Delsarte–Yudin bounds for 78 particles on the sphere S⁵ with the logarithmic repulsion −ln r

N = 78 classical particles lie on the unit sphere in ℝ⁶, and r is the chord between two. The energy E sums −ln r over all 3003 pairs, and E₀ is its minimum.

Bounds are rounded outwards (lower ones down, upper ones up). Gaps come from the printed bounds, and shares of the gap are rounded so that they add up.

With t = x·y = 1 − r²/2, a pair has f(t) = −½ ln(2 − 2t). The zonal polynomials of S⁵ are P₁ = t, P₂ = (6t² − 1)/5, P₃ = (8t³ − 3t)/5, P₄ = (80t⁴ − 48t² + 3)/35, P₅ = (24t⁵ − 20t³ + 3t)/7, P₆ = (112t⁶ − 120t⁴ + 30t² − 1)/21, … By the addition theorem, each structure factor S_k = 1 + (1/39) Σ_pairs P_k(t) is a sum of squares. For h = Σ c_k P_k,
E = 3042 c₀ − 39 h(1) + Σ_pairs (f − h) + 39 Σ_(k≥1) c_k S_k,
so E₀ ≥ 3042 c₀ − 39 h(1) if h ≤ f and c₁, c₂, … ≥ 0.

Where should h touch f? The uniform moments are ⟨t^j⟩ = 0, 1/6, 0, 1/16, 0, 1/32, 0, … If S₁ to S_m vanished, a particle's 77 partners would have Σ t^j = 78⟨t^j⟩ − 1 = −1, 12, −1, 31/8, −1, 23/16, −1, … up to j = m. Rule m, the Gauss or Radau quadrature for these sums, puts w partners at each root t of a polynomial. As f's derivatives are nonnegative, its Hermite interpolant there is an h ≤ f. Each has c_k ≥ 0, and proves E₀ ≥ 39 Σ w f. The last column is the rule's own 1 + Σ w P_(m+1)(t), which no real configuration can make negative. All entries are calculated from the unrounded t and w.
m | polynomial | t (w) | f(t) | lower bound | S_(m+1)
1 | 77t + 1 | −0.013 (77) | −0.3530 | −1061 | −14
2 | (t + 1)(76t − 11) | −1 (10.61), 0.145 (66.39) | −0.6931, −0.2684 | −981.8 | −15
3 | 71t² + 5t − 11 | −0.430 (36.33), 0.360 (40.67) | −0.5255, −0.1235 | −940.6 | −4.4
4 | (t + 1)(88t² − 12t − 11) | −1 (2.48), −0.292 (42.25), 0.428 (32.26) | −0.6931, −0.4746, −0.06705 | −933.63 | −3.8
5 | 136t³ + 40t² − 41t − 5 | −0.665 (12.82), −0.114 (39.38), 0.485 (24.8) | −0.6013, −0.4006, −0.01519 | −930.675 | −0.064
6 | (t + 1)(480t³ + 136t² − 144t − 17) | −1 (0.06), −0.658 (13.04), −0.111 (39.2), 0.485 (24.7) | −0.6931, −0.5993, −0.3992, −0.01451 | −930.654 | 3.4
At m = 7, 40t⁴ + 1400t³ + 396t² − 420t − 51 has a root outside (−1, 1). Rule 6 has S₈ = 2.4, S₉ = −1.1, S₁₀ = 0.51, S₁₁ = 1.6, S₁₂ = 1.1.

For an explicit h of degree 5, round the nodes to −0.7, −0.7, −0.1, −0.1, 0.5, 0.5 (doubled where h is tangent). Calculated unrounded and shown to 6 decimals, f's divided differences are
order 0: −0.611888, −0.611888, −0.394229, −0.394229, 0, 0
order 1: 0.294118, 0.362765, 0.454545, 0.657048, 1
order 2: 0.114412, 0.152967, 0.337504, 0.571587
order 3: 0.064258, 0.15378, 0.390138
order 4: 0.074602, 0.196965
order 5: 0.101969
h = −0.611888 + 0.294118(t + 0.7) + 0.114412(t + 0.7)² + 0.064258(t + 0.7)²(t + 0.1) + 0.074602(t + 0.7)²(t + 0.1)² + 0.101969(t + 0.7)²(t + 0.1)²(t − 0.5)
= −0.346679 + 0.497922t + 0.240642t² + 0.181582t³ + 0.186768t⁴ + 0.101969t⁵
= −0.294899 + 0.585135 P₁ + 0.293919 P₂ + 0.166598 P₃ + 0.081711 P₄ + 0.029741 P₅.
Here f − h = (t + 0.7)²(t + 0.1)²(t − 0.5)² f⁽⁶⁾(ξ)/720 ≥ 0, h(1) = 0.8622 and E₀ ≥ −930.71.

Rule 6 violates S₉ ≥ 0. Linear programs go further, with h ≤ f proved in interval arithmetic.
degree | k > 6 held at S_k ≈ 0 | nearest shells t (w) with w ≥ 0.01, uncertified | lower bound | next S_k ≤ −0.002 (k ≤ 22) | seconds
9 | 9 | −0.457 (10.95), −0.07 (35.09), 0.491 (23.78) | −930.503 | S₁₀ = −0.071 | 0.03
10 | 9, 10 | −0.438 (10.89), −0.068 (34.64), 0.491 (23.76) | −930.502 | – | 0.04

The best of 1000 numerical descents has, numerically, 20 kinds of site, with t from −0.995 to 0.670. Its verified energy gives −930.502 ≤ E₀ ≤ −929.987. Random positions average −875.88, so the correlation energy (the amount that the upper bound saves) is 54.11. Relative to the correlation energy, the gap is 242% at degree 1, 96% at 2, 20% at 3, 6.7% at 4, 1.3% at 5, 1.2% at 6, 0.95% at 9 and 0.95% at 10.

Of the remaining gap of 0.515, Σ (f − h) supplies 67.7% (all shares are uncertified, and from unrounded values). Here the trial's pairs are assigned to the relaxed optimum's nearest shell in t:
r | partners, relaxed | partners, trial | share of gap
1.009 | 23.8 | 24.44 | 47.3%
1.461 | 34.6 | 33.46 | 9.4%
1.696 | 10.9 | 11.26 | 1.2%
1.855 | 7.71 | 7.85 | 9.8%
The S_k supply 32.3%. Forbidding P_k at degree 10 adds the last column to the relative gap. A 0 means zero within the solvers' tolerance.
k | c_k | relaxed S_k | trial S_k | share of gap | loss
1 | 0.584 | 0 | 0 | 0% | 1400%
2 | 0.292 | 0 | 8.0×10⁻⁵ | 0.2% | 207%
3 | 0.164 | 0 | 0.00096 | 1.2% | 76%
4 | 0.0784 | 0 | 0.015 | 8.8% | 17%
5 | 0.0282 | 0 | 0.043 | 9.1% | 4.7%
6 | 0 | 0.32 | 0.80 | 0% | 0
7 | 0 | 3.0 | 2.4 | 0% | 0
8 | 0 | 2.0 | 1.6 | 0% | 0
9 | 0.00477 | 0 | 0.31 | 11.3% | 0.28%
10 | 0.000366 | 0 | 0.61 | 1.7% | 0.00092%

No slack term can exceed the gap, so a ground state has every r ≥ 0.27 (by interval bounds on the last f − h; the trial's least is 0.812) and S₁ ≤ 0.515/(39c₁) ≤ 0.023, or |Σx| ≤ 1.4.